Raising a lower bound with T1 and T2 operators, a few at a time: 5 electrons in 5 orbitals of C₃⁻ as a chain with spacing 1.35 Å and an angle of 75°

C₃⁻, as a chain with spacing 1.35 Å and an angle of 75°. It lies in the yz plane. We keep 5 electrons in 5 localized ROHF/6-31G orbitals of the doublet, and freeze the other 14. Filled in the mean field: 1 = σ(C2–C3), 2 = σ(C1–C2–C3). Half filled: 3 = πx*(C1–C3). Empty: 4 = π*(C2–C3), 5 = σ*(C2–C3).

Let a_p and b_p remove an up and a down electron from orbital p, and E_pq = a_p†a_q + b_p†b_q. Then H = Σ h_pq E_pq + ½ Σ (pq|rs) (E_pq E_rs − δ_qr E_ps) is defined by these rounded integrals, with h_pq = h_qp and (pq|rs) = (qp|rs) = (rs|pq). Any others are set to zero. That can drop small repulsion integrals, apart from their mean field, which we add to h. With that and the rounding, this H is only a model of the active space. Energies are in millihartree.
h11 = −2579, h22 = −1927, h33 = −1367, h44 = −1525, h55 = −1346, h12 = −146, h14 = −20, h15 = −62, h24 = −11, h25 = −93, h45 = −10
(11|11) = 697, (11|22) = 438, (11|33) = 399, (11|44) = 502, (11|55) = 638, (22|22) = 505, (22|33) = 299, (22|44) = 362, (22|55) = 444, (33|33) = 414, (33|44) = 396, (33|55) = 389, (44|44) = 565, (44|55) = 510, (55|55) = 633
(12|12) = 40, (13|13) = 20, (14|14) = 29, (15|15) = 137, (23|23) = 4, (24|24) = 68, (25|25) = 31, (34|34) = 16, (35|35) = 15, (45|45) = 36
(11|12) = 39, (11|14) = 8, (11|15) = −17, (11|24) = −19, (11|25) = 48, (11|45) = 7, (22|12) = 14, (22|14) = 8, (22|15) = 70, (22|24) = 75, (22|45) = −3, (33|12) = −11, (33|14) = 4, (33|15) = −49, (33|24) = −38, (33|25) = 13, (33|45) = −5, (44|12) = 11, (44|14) = 6, (44|15) = −86, (44|24) = −70, (44|25) = 24, (44|45) = 9, (55|12) = 31, (55|14) = 8, (55|15) = −15, (55|24) = −15, (55|25) = 37, (55|45) = 8
(12|14) = −11, (12|15) = 16, (12|24) = 8, (12|25) = 19, (12|45) = 27, (13|35) = −15, (14|15) = 2, (14|25) = 14, (14|45) = −24, (15|24) = 68, (15|25) = 3, (23|34) = −4, (24|25) = −7

E₀ is the lowest energy of this finite-basis H for N↑ = 3 up and N↓ = 2 down electrons. Write u_p = a_p†a_p and d_p = b_p†b_p for the occupations. ⟨H⟩ is linear in the moments, the expectation values of normal-ordered products, which make up the reduced density matrices (RDMs). As H is real, we can take the state to be real, so that a product and its adjoint have the same moment. Minimizing ⟨H⟩ over all values of the moments that meet a chosen set of necessary conditions is a semidefinite program, and gives a lower bound (the variational 2-RDM method, or bootstrap).

The N-representability conditions that we impose are:
- Sum rules: ⟨(N↑ − 3)X⟩ = ⟨(N↓ − 2)X⟩ = 0, where X is 1, a_p†a_q or b_p†b_q.
- The square O†O has ⟨O†O⟩ ≥ 0 for every real combination O of the operators in a chosen basis, so that their moment matrix ⟨A†B⟩ is positive semidefinite. It has a block for each way of changing N↑ and N↓: a†a (with b†b and 1), a†b, b†a, aa, ba, bb, a†a†, a†b†, b†b†, a, b, a† and b†. Complete blocks give the P (pair), Q (hole pair) and G (particle–hole) conditions.

For a cubic operator O, the three-body terms cancel in the anticommutator {O†, O} = O†O + OO†, which we take as its square. So ⟨{O†, O}⟩ ≥ 0 is one more condition on the same moments (Erdahl). Cubic operators in the basis get blocks of their own, with entries ⟨{A†, B}⟩. The blocks are a†aa (with b†ba), b†bb (with a†ba), a†bb and b†aa, which if complete give the T2 condition, and aaa, baa, bba and bbb, which give T1. As in the T2′ condition, blocks a†aa and b†bb can also take linear operators L′ and L″, through ⟨(O + L′)†(O + L′) + (O + L″)(O + L″)†⟩ ≥ 0. We still write this as ⟨{O†, O}⟩, counting L′ and L″ among O's terms and marking them, as in a1′ and a1″.

This H is small enough to diagonalize, so we do that first. To make a trial state, we take the main kets of the exact lowest state, and optimize and round their amplitudes. This trial state, which we don't normalize, gives an upper bound. In its kets, pq creates the singlet pair a_p†b_q† + a_q†b_p†, pp creates a_p†b_p†, and a lone p creates a_p†.
ψ = 1000|11 22 3⟩ − 56|11 44 3⟩ − 53|22 55 3⟩ − 37|11 24 3⟩ − 27|15 24 3⟩ − 17|22 44 3⟩ − 15|22 35 1⟩ − 14|11 55 3⟩ − 12|11 34 2⟩ + 12|12 45 3⟩ + 7|11 45 3⟩ − 7|15 44 3⟩ − 6|12 44 3⟩ − 5|15 22 3⟩ + 4|44 55 3⟩ + 3|14 22 3⟩ − |15 34 2⟩ + |22 45 3⟩ + |34 55 2⟩
Its energy is U ≈ −6154.010, and its correlation energy, counted from its first ket, is 21. The orbitals hold 1.99, 1.99, 1.00, 0.01 and 0.01 electrons. By the gap we mean U minus the lower bound, and by a gain or loss a rise or fall of the lower bound. We also use E₀ to judge our progress and decide when to stop.

We start with every linear and quadratic operator in the basis. The bound is then −6154.788.

At each step we look for single operators or small groups that would rule out the current minimizer, and shortlist them, mainly by cheap estimates that use ψ. We try each candidate by solving again, and keep the one that raises the bound most per operator. Those that we show or work through are picked afterwards: the winner, and a sample that favours large gains and violations. Choices are made before rounding, and ties or very near ties are broken arbitrarily. Gains, losses and computed bounds follow from the rounded gaps, so a very small gain or loss shows as zero. Moments, matrix entries, weights and other diagnostics are each rounded from unrounded values, so they can disagree in the last digits, or show as zero when small. Numbers are computed in floating point unless they are called proved. Proved bounds are rounded outwards, and the windows between them come from the printed numbers, as do percentages. By the minimizer we mean the optimal moments, taken near their analytic centre if they aren't unique.

Step 1. The gap is 0.778. We try 16 candidates, and show 4.
Gains from some candidates: b5†b3a3 → 0.010; b2a4a1, b1a5a1 and b2a5a2 → 0.050; b1a5a1 and b2a5a2 → 0.047; b3a4a3 → 0.013.
A larger group can help where its members can't. So when progress is slow, we may also add many of a block's operators at once, and repeatedly drop those that the certificate needs least. Of the groups along the way that are small enough for one step (never over 14) and keep over 15% of the gain that the pruning starts with, we take the one that gains most per operator. Blocks that are hardly violated or lack fewer than four operators are left out. A dash means that the operators added gain too little to be worth pruning, or that pruning left no such group. In blocks a†aa and b†bb the pruning starts from only 64 of the missing operators.
block | lowest eigenvalue if complete | missing operators | gain from all | group left by pruning | its gain | per operator
a†aa | −0.0019 | 185 | 0.744 | u2a1, a4†a5a1, a4†a5a2, u5a1, d1a1, b1†b2a2, b2†b1a1, d5a1, b5†b1a5, b5†b2a5, a1′, a1″ | 0.103 | 0.0086
b†bb | −0.0020 | 185 | 0.744 | u1b1, a1†b2a2, a1†b1a5, u2b1, a2†b1a4, a4†b5a2, a5†b5a1, u5b1, b4†b5b2, d5b1, b1′, b1″, b5″ | 0.105 | 0.0081
a†bb | −0.00090 | 50 | 0.392 | a1†b2b1, a1†b5b2, a2†b2b1, a2†b5b1, a3†b5b3, a4†b2b1, a4†b4b1, a4†b5b1, a4†b5b2, a5†b4b1, a5†b5b1, a5†b4b2, a5†b5b2, a5†b5b4 | 0.175 | 0.013
b†aa | −0.00087 | 50 | 0.391 | b1†a2a1, b2†a2a1, b2†a5a1, b3†a5a3, b4†a5a1, b5†a5a1 | 0.081 | 0.014
baa | −0.00093 | 50 | 0.566 | b1a2a1, b5a2a1, b5a4a1, b1a5a1, b4a5a1, b5a5a1, b4a4a2, b1a5a2, b2a5a2, b5a5a2, b1a5a4, b2a5a4, b4a5a4, b5a5a4 | 0.342 | 0.024
bba | −0.00092 | 50 | 0.572 | b4b1a1, b5b1a1, b5b2a1, b5b4a1, b5b1a2, b4b2a2, b5b2a2, b5b1a4, b4b2a4, b2b1a5, b4b1a5, b5b1a5, b5b2a5, b5b4a5 | 0.325 | 0.023
We keep b1a2a1, b5a2a1, b5a4a1, b1a5a1, b4a5a1, b5a5a1, b4a4a2, b1a5a2, b2a5a2, b5a5a2, b1a5a4, b2a5a4, b4a5a4 and b5a5a4.

The dual solution is a certificate: it writes ⟨H⟩ as the bound plus nonnegative terms, such as weighted squares. A term's slack is its value in ψ, so the slacks add up to the gap and show where the bound, or ψ, falls short. In a tight certificate, an operator's square can therefore have a large weight only if the operator nearly annihilates ψ. A certificate's split into squares isn't unique, so squares that we quote in different places can come from different splits. If a square averages to −v at the minimizer, forcing it up to zero should raise the bound by about kv²/2, where k is its stiffness. A new operator often gains more than that, since it allows other squares too. One extra solve gives the stiffness of every square: 1/k = gᵀ(∇²Φ)⁻¹g, where g is the gradient of that average with respect to the independent moments, and Φ = −μ Σ log det is the interior-point solver's barrier, summed over the blocks and scalar inequalities, at the central path's point with μ = gap/200.

Step 2. The gap is 0.436. We try 22 candidates, and show 10.
(a) The minimizer has ⟨d2a2†a4⟩ = −0.0377 (−0.0367 in ψ; coefficient 150 in ⟨H⟩, counting every term with this moment) and ⟨u5d2⟩ = 0.0034 (0.0039 in ψ). For A = b4a2a1, B = b2a5a2, C = b1a5a1 and D = b2a5a4,
⟨{A†, A}⟩ = 1 − ⟨u1⟩ − ⟨u2⟩ − ⟨d4⟩ + ⟨u1u2⟩ + ⟨u1d4⟩ + ⟨u2d4⟩ = 0.00193
⟨{A†, B}⟩ = −⟨a1†b4†b2a5⟩ = −0.00312, ⟨{B†, B}⟩ = 1 − ⟨u2⟩ − ⟨u5⟩ − ⟨d2⟩ + ⟨u2u5⟩ + ⟨u2d2⟩ + ⟨u5d2⟩ = 0.00594
⟨{A†, C}⟩ = ⟨a2†b4†b1a5⟩ = −0.00088, ⟨{B†, C}⟩ = ⟨a1†b1†b2a2⟩ = 0.00187, ⟨{C†, C}⟩ = 1 − ⟨u1⟩ − ⟨u5⟩ − ⟨d1⟩ + ⟨u1u5⟩ + ⟨u1d1⟩ + ⟨u5d1⟩ = 0.00067
⟨{A†, D}⟩ = 0, ⟨{B†, D}⟩ = −⟨a2†a4⟩ + ⟨u5a2†a4⟩ + ⟨d2a2†a4⟩ = −0.00158, ⟨{C†, D}⟩ = ⟨a1†b1†b2a4⟩ = −0.00039, ⟨{D†, D}⟩ = 1 − ⟨u4⟩ − ⟨u5⟩ − ⟨d2⟩ + ⟨u4u5⟩ + ⟨u4d2⟩ + ⟨u5d2⟩ = 0.00205
So O = A + 0.8B − 0.6C + 0.5D has ⟨{O†, O}⟩ = −0.00028, against 0.00038 in ψ.
Adding b4a2a1 would give the enlarged matrix the lowest eigenvalue −0.00029, whose eigenvector's square has stiffness 610000, which suggests a gain of 0.026. It gains 0.047.
(b) The minimizer has ⟨d5⟩ = 0.00571 (0.00549 in ψ). For A = b5b1a2 and B = b2b1a5,
⟨{A†, A}⟩ = 1 − ⟨u2⟩ − ⟨d1⟩ − ⟨d5⟩ + ⟨u2d1⟩ + ⟨u2d5⟩ + ⟨d1d5⟩ = 0.00001
⟨{A†, B}⟩ = ⟨a2†b5†b2a5⟩ = −0.00076, ⟨{B†, B}⟩ = 1 − ⟨u5⟩ − ⟨d1⟩ − ⟨d2⟩ + ⟨u5d1⟩ + ⟨u5d2⟩ + ⟨d1d2⟩ = 0.0014
So O = A + 0.4B has ⟨{O†, O}⟩ = −0.00037, against 0.000051 in ψ.
Adding b5b1a2 and b2b1a5 would give eigenvalue −0.00033 and stiffness 740000, so we expect 0.040. They gain 0.042, though neither helps alone.
(c) The minimizer has ⟨u5d2⟩ = 0.0034 (0.0039 in ψ). For A = b2a5a1 and B = b5a2a1,
⟨{A†, A}⟩ = 1 − ⟨u1⟩ − ⟨u5⟩ − ⟨d2⟩ + ⟨u1u5⟩ + ⟨u1d2⟩ + ⟨u5d2⟩ = −0.00001
⟨{A†, B}⟩ = ⟨a2†b5†b2a5⟩ = −0.00076, ⟨{B†, B}⟩ = 1 − ⟨u1⟩ − ⟨u2⟩ − ⟨d5⟩ + ⟨u1u2⟩ + ⟨u1d5⟩ + ⟨u2d5⟩ = 0.0016
So O = A + 0.4B has ⟨{O†, O}⟩ = −0.00036, against 0.00029 in ψ.
Adding b2a5a1 would give eigenvalue −0.00043 and stiffness 270000, so we expect 0.025. It gains 0.032.
Gains from other candidates: a1†b3a3 → 0.001; a1†b5b1, a2†b5b2 and a3†b3b1 → 0.054; b2a2a1 → 0.038; b2a4a1 → 0.023; b4a4a1 → 0.035; b5a4a2 → 0.026; b3a5a3 → 0.001.
We keep b4a2a1, which takes three electrons from σ(C2–C3), σ(C1–C2–C3) and π*(C2–C3). Since b4a2a1 takes an electron from the nearly empty π*(C2–C3), and its adjoint puts an electron into the nearly full σ(C2–C3), both nearly annihilate ψ, and its square averages to only 0.0020 there. The new certificate has b4a2a1 in the square of b5a2a1 + 0.95 b1a5a1 − 0.75 b4a2a1 − 0.63 b2a5a2 + …, with weight 83.

Step 3. The gap is 0.389. We try 21 candidates, and show 9.
(a) The minimizer has ⟨d3d5⟩ = 0.00032 (0.00000 in ψ). For A = b5†b3a3,
⟨{A†, A}⟩ = ⟨d5⟩ + ⟨u3d3⟩ − ⟨u3d5⟩ − ⟨d3d5⟩ = −0.000032
So O = A has ⟨{O†, O}⟩ = −0.000032, against 0 in ψ.
Adding b5†b3a3 would give eigenvalue −0.000032 and stiffness 260000, so we expect less than 0.001. It gains 0.000.
(b) The minimizer has ⟨u5d2⟩ = 0.00358 (0.00388 in ψ) and ⟨u5⟩ = 0.00582 (0.00561 in ψ). For A = b2a5a1 and B = b1a5a2,
⟨{A†, A}⟩ = 1 − ⟨u1⟩ − ⟨u5⟩ − ⟨d2⟩ + ⟨u1u5⟩ + ⟨u1d2⟩ + ⟨u5d2⟩ = 0.00014
⟨{A†, B}⟩ = ⟨a1†b2†b1a2⟩ = 0.00096, ⟨{B†, B}⟩ = 1 − ⟨u2⟩ − ⟨u5⟩ − ⟨d1⟩ + ⟨u2u5⟩ + ⟨u2d1⟩ + ⟨u5d1⟩ = 0.0030
So O = A − 0.3B has ⟨{O†, O}⟩ = −0.00017, against 0.00025 in ψ.
Adding b2a5a1 would give eigenvalue −0.00028 and stiffness 270000, so we expect 0.011. It gains 0.014.
(c) The minimizer has ⟨u4⟩ = 0.0081 (0.0075 in ψ). For A = b4a4a2, B = b1a5a2, C = b5a4a1 and D = b1a4a1,
⟨{A†, A}⟩ = 1 − ⟨u2⟩ − ⟨u4⟩ − ⟨d4⟩ + ⟨u2u4⟩ + ⟨u2d4⟩ + ⟨u4d4⟩ = 0.00066
⟨{A†, B}⟩ = ⟨a4†b4†b1a5⟩ = 0.00010, ⟨{B†, B}⟩ = 1 − ⟨u2⟩ − ⟨u5⟩ − ⟨d1⟩ + ⟨u2u5⟩ + ⟨u2d1⟩ + ⟨u5d1⟩ = 0.00296
⟨{A†, C}⟩ = ⟨a1†b5†b4a2⟩ = −0.00140, ⟨{B†, C}⟩ = 0, ⟨{C†, C}⟩ = 1 − ⟨u1⟩ − ⟨u4⟩ − ⟨d5⟩ + ⟨u1u4⟩ + ⟨u1d5⟩ + ⟨u4d5⟩ = 0.00308
⟨{A†, D}⟩ = ⟨a1†b1†b4a2⟩ = −0.00060, ⟨{B†, D}⟩ = ⟨a1†a4†a5a2⟩ = −0.00438, ⟨{C†, D}⟩ = −⟨b1†b5⟩ + ⟨u1b1†b5⟩ + ⟨u4b1†b5⟩ = 0.00176, ⟨{D†, D}⟩ = 1 − ⟨u1⟩ − ⟨u4⟩ − ⟨d1⟩ + ⟨u1u4⟩ + ⟨u1d1⟩ + ⟨u4d1⟩ = 0.00757
So O = A − 0.9B + 0.8C − 0.6D has ⟨{O†, O}⟩ = −0.00037, against 0.00025 in ψ.
Adding b1a4a1 would give eigenvalue −0.00023 and stiffness 840000, so we expect 0.022. It gains 0.036.
Gains from other candidates: a1†b5b1, a2†b5b2 and a3†b3b1 → 0.035; a4†b5b1 and a5†b5b2 → 0.008; b2a2a1 → 0.024; b2a4a2 → 0.020; b4a5a2 → 0.007; b5b2a1 and b5b1a2 → 0.020.
We keep b1a4a1, which takes three electrons from σ(C2–C3) and π*(C2–C3). Since b1a4a1 takes an electron from the nearly empty π*(C2–C3), and its adjoint puts an electron into the nearly full σ(C2–C3), both nearly annihilate ψ, and its square averages to only 0.0074 there. The new certificate has b1a4a1 in the square of b5a4a1 + 0.85 b4a4a2 − 0.81 b1a5a4 − 0.4 b1a4a1 + …, with weight 195, and its cross terms with b1a4a1 supply −157 of the coefficient −172 of ⟨u4b1†b5⟩ in ⟨H⟩.

Step 4. The gap is 0.353. We try 20 candidates.
As a check, we then solve for each operator not yet in block baa, with these gains: b2a2a1 → 0.024; b3a2a1 → 0.000; b1a3a1 → 0.000; b2a3a1 → 0.000; b3a3a1 → 0.001; b4a3a1 → 0.000; b5a3a1 → 0.000; b2a4a1 → 0.011; b3a4a1 → 0.000; b4a4a1 → 0.016; b2a5a1 → 0.031; b3a5a1 → 0.000; b1a3a2 → 0.000; b2a3a2 → 0.000; b3a3a2 → 0.001; b4a3a2 → 0.000; b5a3a2 → 0.000; b1a4a2 → 0.027; b2a4a2 → 0.018; b3a4a2 → 0.000; b5a4a2 → 0.016; b3a5a2 → 0.000; b4a5a2 → 0.006; b1a4a3 → 0.000; b2a4a3 → 0.000; b3a4a3 → 0.005; b4a4a3 → 0.000; b5a4a3 → 0.000; b1a5a3 → 0.000; b2a5a3 → 0.000; b3a5a3 → 0.001; b4a5a3 → 0.000; b5a5a3 → 0.000; b3a5a4 → 0.000.
The best of these is also the best of our candidates. We keep b2a5a1, which takes three electrons from σ(C2–C3), σ(C1–C2–C3) and σ*(C2–C3).

Step 5. The gap is 0.322. We try 18 candidates, and show 6.
Slack in each block or other part of the certificate, leaving out any that rounds to zero: a†a 0.157, a†b 0.045, b†a 0.009, ba 0.002, bb 0.033, a†a† 0.006, a†b† 0.034, baa 0.036.
Terms with most slack, taking at most one from each block: the square of a1†a5 + 0.82 b1†b5 + 0.57 a2†a4 − 0.47 + … with weight 458 has 0.09; the square of a2†b1 + 0.98 a4†b5 + 0.94 a5†b4 + 0.88 a1†b2 + … with weight 38 has 0.021; the square of a2†b2† + 0.97 a5†b1† + 0.74 a1†b1† − 0.7 a1†b5† + … with weight 88 has 0.020.
The minimizer has ⟨d3d5⟩ = 0.00028 (0.00000 in ψ). For A = b5†b3a3,
⟨{A†, A}⟩ = ⟨d5⟩ + ⟨u3d3⟩ − ⟨u3d5⟩ − ⟨d3d5⟩ = −0.000060
So O = A has ⟨{O†, O}⟩ = −0.000060, against 0 in ψ.
Adding b5†b3a3 would give eigenvalue −0.000060 and stiffness 310000, so we expect 0.001. It gains 0.001.
Other candidates:
add | lowest eigenvector of the enlarged matrix | eigenvalue −v | eigenvector's square in ψ | k | kv²/2 | gain
a1†b3a3 | a1†b3a3 | −0.00012 | 0 | 130000 | 0.001 | 0.002
b2a2a1 | 0.6 b4a5a1 − 0.6 b4a2a1 − 0.2 b4a4a2 − 0.024 b2a2a1 + … | −0.00022 | 0.000027 | 680000 | 0.016 | 0.023
b2a2a1, b2a4a1 | 0.6 b2a4a1 − 0.4 b2a5a1 + 0.3 b2a5a2 + 0.3 b1a5a1 + … | −0.00036 | 0.000062 | 260000 | 0.017 | 0.037
b2a2a1, b2a4a1, b4a4a1 | 0.6 b2a4a1 − 0.4 b2a5a1 + 0.3 b2a5a2 + 0.3 b1a5a1 + … | −0.00041 | 0.000060 | 290000 | 0.024 | 0.060
b2a4a2 | 0.8 b2a4a2 − 0.3 b4a4a2 + 0.3 b1a5a2 − 0.2 b4a2a1 + … | −0.00027 | 0.000030 | 230000 | 0.008 | 0.018
We keep b2a2a1, which takes three electrons from σ(C2–C3) and σ(C1–C2–C3). To see why b4a2a1 and b2a2a1 go together, note that b4a2a1|11 24 3⟩ = b2a2a1|11 22 3⟩ and b4a2a1|11 34 2⟩ = −b2a2a1|11 22 3⟩. In ψ, |11 24 3⟩, |11 34 2⟩ and |11 22 3⟩ have amplitudes −37, −12 and 1000, so they cancel in b4a2a1 + 0.025 b2a2a1. Its square averages to 0.0014 in ψ, against 0.0020 for b4a2a1 alone.

Step 6. The gap is 0.299. We try 18 candidates, and show 10.
(a) The minimizer has ⟨u4⟩ = 0.0080 (0.0075 in ψ). For A = b2a4a2, B = b1a5a2 and C = b2a5a4,
⟨{A†, A}⟩ = 1 − ⟨u2⟩ − ⟨u4⟩ − ⟨d2⟩ + ⟨u2u4⟩ + ⟨u2d2⟩ + ⟨u4d2⟩ = 0.00054
⟨{A†, B}⟩ = ⟨a4†b2†b1a5⟩ = −0.00138, ⟨{B†, B}⟩ = 1 − ⟨u2⟩ − ⟨u5⟩ − ⟨d1⟩ + ⟨u2u5⟩ + ⟨u2d1⟩ + ⟨u5d1⟩ = 0.0030
⟨{A†, C}⟩ = ⟨a2†a5⟩ − ⟨u4a2†a5⟩ − ⟨d2a2†a5⟩ = −0.00036, ⟨{B†, C}⟩ = ⟨a2†b1†b2a4⟩ = 0.0001, ⟨{C†, C}⟩ = 1 − ⟨u4⟩ − ⟨u5⟩ − ⟨d2⟩ + ⟨u4u5⟩ + ⟨u4d2⟩ + ⟨u5d2⟩ = 0.002
So O = A + 0.4B + 0.1C has ⟨{O†, O}⟩ = −0.00013, against 0.000030 in ψ.
Adding b2a4a2 would give eigenvalue −0.00023 and stiffness 230000, so we expect 0.006. It gains 0.015.
(b) For A = b5b1a2 and B = b5b2a1,
⟨{A†, A}⟩ = 1 − ⟨u2⟩ − ⟨d1⟩ − ⟨d5⟩ + ⟨u2d1⟩ + ⟨u2d5⟩ + ⟨d1d5⟩ = 0.00010
⟨{A†, B}⟩ = ⟨a1†b2†b1a2⟩ = 0.00096, ⟨{B†, B}⟩ = 1 − ⟨u1⟩ − ⟨d2⟩ − ⟨d5⟩ + ⟨u1d2⟩ + ⟨u1d5⟩ + ⟨d2d5⟩ = 0.0028
So O = A − 0.3B has ⟨{O†, O}⟩ = −0.00022, against 0.000031 in ψ.
Adding b5b2a1 and b5b1a2 would give eigenvalue −0.00020 and stiffness 1000000, so we expect 0.020. They gain 0.024, though neither helps alone.
Gains from other candidates: b5†b3a3 → 0.000; a1†b3a3 → 0.000; a4†b5b1 and a5†b5b2 → 0.019; b2a4a1 → 0.014; b4a4a1 → 0.009; b3a3a2 → 0.001; b4a5a2 → 0.003; b5b2a1, b5b1a2 and b4b2a2 → 0.036.
We keep b2a4a2, which takes three electrons from σ(C1–C2–C3) and π*(C2–C3).

Step 7. The gap is 0.284. We try 15 candidates, and show 8.
(a) The minimizer has ⟨u4d1⟩ = 0.0060 (0.0056 in ψ) and ⟨u4d5⟩ = 0.00206 (0.00176 in ψ). For A = a4†b5b1 and B = a5†b5b2,
⟨{A†, A}⟩ = ⟨u4⟩ − ⟨u4d1⟩ − ⟨u4d5⟩ + ⟨d1d5⟩ = 0.00033
⟨{A†, B}⟩ = −⟨a4†b2†b1a5⟩ = 0.00136, ⟨{B†, B}⟩ = ⟨u5⟩ − ⟨u5d2⟩ − ⟨u5d5⟩ + ⟨d2d5⟩ = 0.0030
So O = A − 0.4B has ⟨{O†, O}⟩ = −0.00028, against 0.000040 in ψ.
Adding a4†b5b1 and a5†b5b2 would give eigenvalue −0.00024 and stiffness 520000, so we expect 0.015. They gain 0.020, though neither helps alone.
(b) The minimizer has ⟨d3d5⟩ = 0.00027 (0.00000 in ψ). For A = b5†b3a3,
⟨{A†, A}⟩ = ⟨d5⟩ + ⟨u3d3⟩ − ⟨u3d5⟩ − ⟨d3d5⟩ = −0.000041
So O = A has ⟨{O†, O}⟩ = −0.000041, against 0 in ψ.
Adding b5†b3a3 would give eigenvalue −0.000041 and stiffness 350000, so we expect less than 0.001. It gains 0.000.
(c) The minimizer has ⟨u4⟩ = 0.0081 (0.0075 in ψ) and ⟨a2†a4⟩ = −0.0357 (−0.0349 in ψ; coefficient −22 in ⟨H⟩). For A = b5a5a1, B = b4a4a1, C = b2a5a4 and D = b4a2a1,
⟨{A†, A}⟩ = 1 − ⟨u1⟩ − ⟨u5⟩ − ⟨d5⟩ + ⟨u1u5⟩ + ⟨u1d5⟩ + ⟨u5d5⟩ = 0.000612
⟨{A†, B}⟩ = ⟨a4†b4†b5a5⟩ = 0.001867, ⟨{B†, B}⟩ = 1 − ⟨u1⟩ − ⟨u4⟩ − ⟨d4⟩ + ⟨u1u4⟩ + ⟨u1d4⟩ + ⟨u4d4⟩ = 0.005851
⟨{A†, C}⟩ = ⟨a1†b5†b2a4⟩ = −0.000919, ⟨{B†, C}⟩ = −⟨a1†b4†b2a5⟩ = −0.003054, ⟨{C†, C}⟩ = 1 − ⟨u4⟩ − ⟨u5⟩ − ⟨d2⟩ + ⟨u4u5⟩ + ⟨u4d2⟩ + ⟨u5d2⟩ = 0.00215
⟨{A†, D}⟩ = ⟨a2†b4†b5a5⟩ = 0.000393, ⟨{B†, D}⟩ = −⟨a2†a4⟩ + ⟨u1a2†a4⟩ + ⟨d4a2†a4⟩ = 0.00158, ⟨{C†, D}⟩ = 0, ⟨{D†, D}⟩ = 1 − ⟨u1⟩ − ⟨u2⟩ − ⟨d4⟩ + ⟨u1u2⟩ + ⟨u1d4⟩ + ⟨u2d4⟩ = 0.00209
So O = A − 0.7B − 0.5C + 0.3D has ⟨{O†, O}⟩ = −0.000056, against 0.00013 in ψ.
Adding b4a4a1 would give eigenvalue −0.00012 and stiffness 1000000, so we expect 0.007. It gains 0.013.
Gains from other candidates: b2a4a1 → 0.007; b4a4a1 and b4a5a2 → 0.025; b5b2a1 and b5b1a2 → 0.020; b5b2a1, b5b1a2 and b4b2a2 → 0.031; b4b1a4, b5b1a5 and b5b2a5 → 0.024.
We keep b4a4a1, which takes three electrons from σ(C2–C3) and π*(C2–C3).

Step 8. The gap is 0.271. We try 15 candidates, and show 9.
(a) For A = b5b1a2 and B = b5b2a1,
⟨{A†, A}⟩ = 1 − ⟨u2⟩ − ⟨d1⟩ − ⟨d5⟩ + ⟨u2d1⟩ + ⟨u2d5⟩ + ⟨d1d5⟩ = 0.00011
⟨{A†, B}⟩ = ⟨a1†b2†b1a2⟩ = 0.00094, ⟨{B†, B}⟩ = 1 − ⟨u1⟩ − ⟨d2⟩ − ⟨d5⟩ + ⟨u1d2⟩ + ⟨u1d5⟩ + ⟨d2d5⟩ = 0.0028
So O = A − 0.3B has ⟨{O†, O}⟩ = −0.00020, against 0.000031 in ψ.
Adding b5b2a1 and b5b1a2 would give eigenvalue −0.00019 and stiffness 1200000, so we expect 0.022. They gain 0.025, though neither helps alone.
(b) The minimizer has ⟨u4⟩ = 0.0082 (0.0075 in ψ). For A = b1a5a1, B = b2a4a1, C = b2a5a2 and D = b2a2a1,
⟨{A†, A}⟩ = 1 − ⟨u1⟩ − ⟨u5⟩ − ⟨d1⟩ + ⟨u1u5⟩ + ⟨u1d1⟩ + ⟨u5d1⟩ = 0.000642
⟨{A†, B}⟩ = ⟨a4†b2†b1a5⟩ = −0.001380, ⟨{B†, B}⟩ = 1 − ⟨u1⟩ − ⟨u4⟩ − ⟨d2⟩ + ⟨u1u4⟩ + ⟨u1d2⟩ + ⟨u4d2⟩ = 0.004240
⟨{A†, C}⟩ = ⟨a1†b1†b2a2⟩ = 0.00188, ⟨{B†, C}⟩ = ⟨a1†a4†a5a2⟩ = −0.00430, ⟨{C†, C}⟩ = 1 − ⟨u2⟩ − ⟨u5⟩ − ⟨d2⟩ + ⟨u2u5⟩ + ⟨u2d2⟩ + ⟨u5d2⟩ = 0.00621
⟨{A†, D}⟩ = ⟨a2†b2†b1a5⟩ = 0.0002, ⟨{B†, D}⟩ = −⟨a2†a4⟩ + ⟨u1a2†a4⟩ + ⟨d2a2†a4⟩ = −0.0379, ⟨{C†, D}⟩ = ⟨a1†a5⟩ − ⟨u2a1†a5⟩ − ⟨d2a1†a5⟩ = 0.0057, ⟨{D†, D}⟩ = 1 − ⟨u1⟩ − ⟨u2⟩ − ⟨d2⟩ + ⟨u1u2⟩ + ⟨u1d2⟩ + ⟨u2d2⟩ = 0.986
So O = A + 0.9B + 0.3C + 0.03D has ⟨{O†, O}⟩ = −0.000087, against 0.000061 in ψ.
Adding b2a4a1 would give eigenvalue −0.00019 and stiffness 350000, so we expect 0.006. It gains 0.013.
Gains from other candidates: b5†b3a3 → 0.000; a4†b5b1 and a5†b5b2 → 0.034; b3a3a2 → 0.001; b1a4a2 → 0.012; b4a5a2 → 0.012; b3a4a3 → 0.003; b5b1a1, b5b2a1 and b5b1a2 → 0.030.
We keep a4†b5b1 and a5†b5b2.

Step 9. The gap is 0.237. We try 31 candidates, and show 11.
Slack by part: a†a 0.122, a†b 0.022, b†a 0.009, ba 0.002, bb 0.027, a†a† 0.006, a†b† 0.008, a†bb 0.007, baa 0.034.
Terms with most slack: the square of a1†a5 + 0.79 b1†b5 + 0.58 a2†a4 − 0.58 + … with weight 466 has 0.09.
(a) For A = b5†b3a3,
⟨{A†, A}⟩ = ⟨d5⟩ + ⟨u3d3⟩ − ⟨u3d5⟩ − ⟨d3d5⟩ = −0.00009
So O = A has ⟨{O†, O}⟩ = −0.000090, against 0 in ψ.
Adding b5†b3a3 would give eigenvalue −0.000087 and stiffness 350000, so we expect 0.001. It gains 0.002.
(b) The minimizer has ⟨u4⟩ = 0.0081 (0.0075 in ψ) and ⟨u5⟩ = 0.00582 (0.00561 in ψ). For A = b1a5a1, B = b1a4a2, C = b2a4a2 and D = b2a5a2,
⟨{A†, A}⟩ = 1 − ⟨u1⟩ − ⟨u5⟩ − ⟨d1⟩ + ⟨u1u5⟩ + ⟨u1d1⟩ + ⟨u5d1⟩ = 0.000613
⟨{A†, B}⟩ = ⟨a1†a5†a4a2⟩ = −0.000382, ⟨{B†, B}⟩ = 1 − ⟨u2⟩ − ⟨u4⟩ − ⟨d1⟩ + ⟨u2u4⟩ + ⟨u2d1⟩ + ⟨u4d1⟩ = 0.000522
⟨{A†, C}⟩ = 0, ⟨{B†, C}⟩ = −⟨b1†b2⟩ + ⟨u2b1†b2⟩ + ⟨u4b1†b2⟩ = 0.000187, ⟨{C†, C}⟩ = 1 − ⟨u2⟩ − ⟨u4⟩ − ⟨d2⟩ + ⟨u2u4⟩ + ⟨u2d2⟩ + ⟨u4d2⟩ = 0.00072
⟨{A†, D}⟩ = ⟨a1†b1†b2a2⟩ = 0.001837, ⟨{B†, D}⟩ = ⟨a4†b1†b2a5⟩ = −0.001418, ⟨{C†, D}⟩ = −⟨a4†a5⟩ + ⟨u2a4†a5⟩ + ⟨d2a4†a5⟩ = 0.00047, ⟨{D†, D}⟩ = 1 − ⟨u2⟩ − ⟨u5⟩ − ⟨d2⟩ + ⟨u2u5⟩ + ⟨u2d2⟩ + ⟨u5d2⟩ = 0.00618
So O = A − 0.8B + 0.5C − 0.5D has ⟨{O†, O}⟩ = −0.000073, against 0.000082 in ψ.
Adding b1a4a2 would give eigenvalue −0.00012 and stiffness 470000, so we expect 0.003. It gains 0.016.
Gains from other candidates: a1†b4b1 → 0.003; a1†b5b4 → 0.001; a2†b4b2 → 0.002; a2†b5b4 → 0.001; a5†b4b1 → 0.001; a5†b5b4 → 0.001; b5a4a2 → 0.007; b3a5a3 → 0.002; b5b2a1 and b5b1a2 → 0.008.
We keep b1a4a2, which takes three electrons from σ(C2–C3), σ(C1–C2–C3) and π*(C2–C3). The new certificate has b1a4a2 in the square of b1a5a1 − 0.5 b2a5a2 − 0.41 b1a4a2 − 0.3 b4a2a1 + …, with weight 236.

Step 10. The gap is 0.221. We try 31 candidates, and show 6.
Gains from some candidates: a1†b4b1 → 0.004; a4†b5b4 → 0.001; b5a4a2 → 0.005; b4a5a2 → 0.009; b3a4a3 → 0.004; b4b1a4, b5b1a5 and b5b2a5 → 0.020.
We again add many operators at once and prune them. In blocks a†aa and b†bb the pruning starts from only 64 of the missing operators.
block | lowest eigenvalue if complete | missing operators | gain from all | group left by pruning | its gain | per operator
a†aa | −0.00049 | 185 | 0.190 | u1a5, d1a5, b2†b1a1, b2†b1a4, b2†b1a5, d2a5, d3a5, d4a5, b4†b5a5, b5†b3a3, d5a5, a5″ | 0.008 | 0.0007
b†bb | −0.00077 | 185 | 0.187 | – | – | –
a†bb | −0.00029 | 48 | 0.096 | a1†b5b1, a2†b4b1, a2†b5b2, a2†b5b4, a3†b3b1 | 0.035 | 0.0070
b†aa | −0.00017 | 50 | 0.040 | b1†a5a1, b1†a4a2, b1†a5a4, b2†a4a2, b2†a5a2, b2†a5a4, b3†a3a1 | 0.020 | 0.0029
baa | −0.00014 | 29 | 0.051 | b2a4a1, b3a4a1, b1a3a2, b3a4a2, b5a4a2, b3a5a2, b4a5a2, b1a4a3, b3a4a3, b5a4a3, b3a5a4 | 0.033 | 0.0030
bba | −0.00029 | 50 | 0.109 | b5b4a1, b4b1a4, b5b2a4, b5b4a4, b5b1a5, b4b2a5 | 0.035 | 0.0058
We keep b4a5a2, which takes three electrons from σ(C1–C2–C3), π*(C2–C3) and σ*(C2–C3).

Step 11. The gap is 0.212. We try 31 candidates, and show 10.
(a) The minimizer has ⟨u4⟩ = 0.0081 (0.0075 in ψ). For A = b3a4a3,
⟨{A†, A}⟩ = 1 − ⟨u3⟩ − ⟨u4⟩ − ⟨d3⟩ + ⟨u3u4⟩ + ⟨u3d3⟩ + ⟨u4d3⟩ = −0.000024
So O = A has ⟨{O†, O}⟩ = −0.000024, against 0 in ψ.
Adding b3a4a3 would give eigenvalue −0.000089 and stiffness 630000, so we expect 0.002. It gains 0.004.
(b) For A = b5†b3a3,
⟨{A†, A}⟩ = ⟨d5⟩ + ⟨u3d3⟩ − ⟨u3d5⟩ − ⟨d3d5⟩ = −0.000053
So O = A has ⟨{O†, O}⟩ = −0.000053, against 0 in ψ.
Adding b5†b3a3 would give eigenvalue −0.000053 and stiffness 430000, so we expect 0.001. It gains 0.000.
(c) The minimizer has ⟨u4⟩ = 0.0081 (0.0075 in ψ). For A = b5b1a5, B = b4b1a4, C = b4b2a5 and D = b5b2a5,
⟨{A†, A}⟩ = 1 − ⟨u5⟩ − ⟨d1⟩ − ⟨d5⟩ + ⟨u5d1⟩ + ⟨u5d5⟩ + ⟨d1d5⟩ = 0.00044
⟨{A†, B}⟩ = ⟨a4†b4†b5a5⟩ = 0.00180, ⟨{B†, B}⟩ = 1 − ⟨u4⟩ − ⟨d1⟩ − ⟨d4⟩ + ⟨u4d1⟩ + ⟨u4d4⟩ + ⟨d1d4⟩ = 0.00622
⟨{A†, C}⟩ = ⟨b1†b5†b4b2⟩ = −0.00034, ⟨{B†, C}⟩ = ⟨a4†b1†b2a5⟩ = −0.00140, ⟨{C†, C}⟩ = 1 − ⟨u5⟩ − ⟨d2⟩ − ⟨d4⟩ + ⟨u5d2⟩ + ⟨u5d4⟩ + ⟨d2d4⟩ = 0.00039
⟨{A†, D}⟩ = −⟨b1†b2⟩ + ⟨u5b1†b2⟩ + ⟨d5b1†b2⟩ = −0.00060, ⟨{B†, D}⟩ = 0, ⟨{C†, D}⟩ = −⟨b4†b5⟩ + ⟨u5b4†b5⟩ + ⟨d2b4†b5⟩ = 0.0004, ⟨{D†, D}⟩ = 1 − ⟨u5⟩ − ⟨d2⟩ − ⟨d5⟩ + ⟨u5d2⟩ + ⟨u5d5⟩ + ⟨d2d5⟩ = 0.007
So O = A − 0.4B − 0.4C + 0.1D has ⟨{O†, O}⟩ = −0.00020, against 0.000060 in ψ.
Adding b4b1a4, b5b1a5, b4b2a5 and b5b2a5 would give eigenvalue −0.00016 and stiffness 1800000, so we expect 0.023. They gain 0.025.
Gains from other candidates: a1†b4b1 → 0.004; a1†b5b2 → 0.003; a2†b4b2 → 0.003; a4†b4b2 → 0.000; a5†b4b1 → 0.002; a5†b5b1 → 0.000; b5a4a2 → 0.004.
We keep b4b1a4, b5b1a5, b4b2a5 and b5b2a5. The new certificate has b5b2a5 in the square of b5b1a5 − 0.35 b4b1a4 − 0.33 b4b2a5 + 0.1 b5b2a5, with weight 235, and its cross terms with b5b2a5 supply −47 of the coefficient −292 of ⟨b1†b2⟩ in ⟨H⟩.

With 28 operators added, the bound is −6154.197 and the gap is 0.187. We stop here to keep the program small.

To judge what completing one block would gain, we can add up kv²/2 over the negative eigenvectors that it would have at the last minimizer:
block | lowest eigenvalue | Σ kv²/2 | gain
a†aa | −0.00033 | 0.34 | 0.157
b†bb | −0.00054 | 0.39 | 0.153
a†bb | −0.00019 | 0.063 | 0.064
b†aa | −0.00013 | 0.030 | 0.032
aaa | 0 | 0 | 0.000
baa | −0.00012 | 0.016 | 0.031
bba | −0.00020 | 0.11 | 0.076
bbb | 0 | 0 | 0.000
Completing every cubic block would leave a gap of 0.022.

The sum-of-squares certificate for the conditions that we chose, rounded to rational numbers and verified in exact arithmetic, proves E₀ ≥ −6154.198. These are some of its main squares:
weight | operator | slack
493 | a1†a5 + 0.72 b1†b5 + 0.56 a2†a4 − 0.48 + … | 0.086
369 | b5a2a1 + 0.62 b1a5a2 + 0.28 b2a5a1 − 0.13 b4a2a1 + … | 0.009
322 | b5a4a1 + 0.76 b4a4a2 + 0.67 b5a5a2 + 0.34 b4a5a1 + … | 0.002
320 | b1a5a1 − 0.44 b2a5a2 − 0.38 b1a4a2 − 0.18 b4a2a1 + … | 0.002
169 | b2a5a4 + 0.53 b4a4a1 + 0.42 b1a5a4 − 0.25 b4a4a2 + … | 0.001
107 | b5a5a1 − 0.54 b1a5a4 + 0.4 b5a5a2 + 0.31 b4a2a1 + … | 0.001

With the trial state, we have proved −6154.198 ≤ E₀ ≤ −6154.010, a window of 0.188, or 0.90% of ψ's correlation energy. Our earlier diagonalization gave E₀ ≈ −6154.029, so the lower bound is off by 0.169 and the upper by 0.019.